A two-dimensional donor in a disc with a magnetic field and a Robin wall: Temple and Lehmann bounds

In effective atomic units, H = ½(−i∇ + A)² − 2/r acts in the 2D continuum region r < 1.5, with ∂ψ/∂r = 0.25ψ at r = 1.5. The vector potential A_φ = ½r describes a uniform field B = 1. States go as e^(imφ). Enclose E, the lowest level with m = 1. Levels are counted within that sector.

Bounds, including intermediate ones, are rounded outwards (lower ones down, upper ones up). Gaps and percentages come from the printed numbers.

If E < ρ ≤ E₂, the second level, then (H − E)(H − ρ) ≥ 0. That gives Temple's E ≥ ⟨H⟩ − variance/(ρ − ⟨H⟩) whenever ⟨H⟩ < ρ. Here ½(m/r + A_φ)² = 0.5/r² + 0.5 + 0.125r². A polynomial with one node whose local energy Hψ/ψ is proved to exceed 3.42 shows that E₂ does too. Rounding down, take ρ = 3.4.

Put r = 1.5x and write the radial function as r f(x). On 0 < x < 1,
  Hf = [−64x f″ − 192f′ − (384 − 144x − 81x³)f]/(288x).
The measure is x³ dx, and f needs f′(1) = −(5/8)f(1). The first three basis functions are
  f₁ = 13 − 5x,  Hf₁ = −14/x + 79/6 − (5/2)x + (117/32)x² − (45/32)x³
  f₂ = 21x − 13x²,  Hf₂ = −14/x − 44/9 + (167/6)x − (13/2)x² + (189/32)x³ − (117/32)x⁴
  f₃ = 29x² − 21x³,  Hf₃ = −464/9 + (94/3)x + (85/2)x² − (21/2)x³ + (261/32)x⁴ − (189/32)x⁵
i, j | ⟨fᵢ, fⱼ⟩ | ⟨fᵢ, Hfⱼ⟩ | ⟨Hfᵢ, Hfⱼ⟩
1, 1 | 245/12 | −77311/5376 | 50742767/2580480
1, 2 | 1913/105 | −446251/40320 | 78910199/3548160
2, 2 | 133/8 | −341471/48384 | ≈28.7033590
1, 3 | 2729/168 | −702473/80640 | 28451063/1290240
2, 3 | 181/12 | −1432567/332640 | ≈32.1051216
3, 3 | 1667/120 | −265973/266112 | ≈43.5214250

Alone, f₁ has ⟨H⟩ = −77311/109760 ≈ −0.7044 and variance 0.4670. Subtracting 0.4670/4.104 ≈ 0.1138 gives E ≥ −0.819.
The 2×2 secular equation ε² − 2.68448ε − 2.80276 ≈ 0 has roots −0.80353 and 3.4881 (rounded up), so E ≤ −0.80353. Lehmann's vector, which maximizes the Temple bound, is near
  f = 3f₁ − f₂ = 39 − 36x + 13x²,
  Hf = −28/x + 799/18 − (106/3)x + (559/32)x² − (81/8)x³ + (117/32)x⁴,
with ⟨H⟩ ≈ −0.769575 and variance 0.20109. Subtracting 0.20109/4.1696 ≈ 0.048228 gives E ≥ −0.8179.
The 3×3 secular equation ε³ − 15.77556ε² + 31.80290ε + 36.50619 ≈ 0 has roots −0.80770, 3.4385 and 13.145 (rounded up), so E ≤ −0.80770. Lehmann's vector is near
  f = 18f₁ − 17f₂ + 4f₃ = 234 − 447x + 337x² − 84x³,
  Hf = −14/x + 1025/9 − (2357/6)x + (5541/16)x² − (5367/32)x³ + (3033/32)x⁴ − (189/8)x⁵,
with ⟨H⟩ ≈ −0.78272 and variance 0.10703. Subtracting 0.10703/4.1827 ≈ 0.02559 gives E ≥ −0.8084.

More polynomials close the gap, which is given relative to Δ = E₂ − E ≈ 4.24:
functions | Ritz upper | Temple with Ritz's vector | Lehmann lower | gap/Δ | seconds
1 | −0.70 | −0.82 | −0.82 | 0.028 | 0.001
2 | −0.803 | −0.822 | −0.818 | 0.0035 | 0.002
3 | −0.80770 | −0.80940 | −0.80826 | 1.3e-4 | 0.004
4 | −0.807890 | −0.807937 | −0.807927 | 8.7e-6 | 0.004
6 | −0.807893601 | −0.807893624 | −0.807893618 | 4.0e-9 | 0.007

At ρ = 3.4, raising the lower bound from −0.80826 to −0.807893618 closes 65% of the 3-function gap.

Local-energy bounds on the same level with ∂ψ/∂r = −σψ at r = 1.5:
σ | lower | upper
0 | −0.6230 | −0.6229
0.7 | −0.2423 | −0.2422
7 | 0.5918 | 0.5919
∞ (ψ = 0) | 0.8966 | 0.8967
The level crosses zero between σ = 0.7 and 7.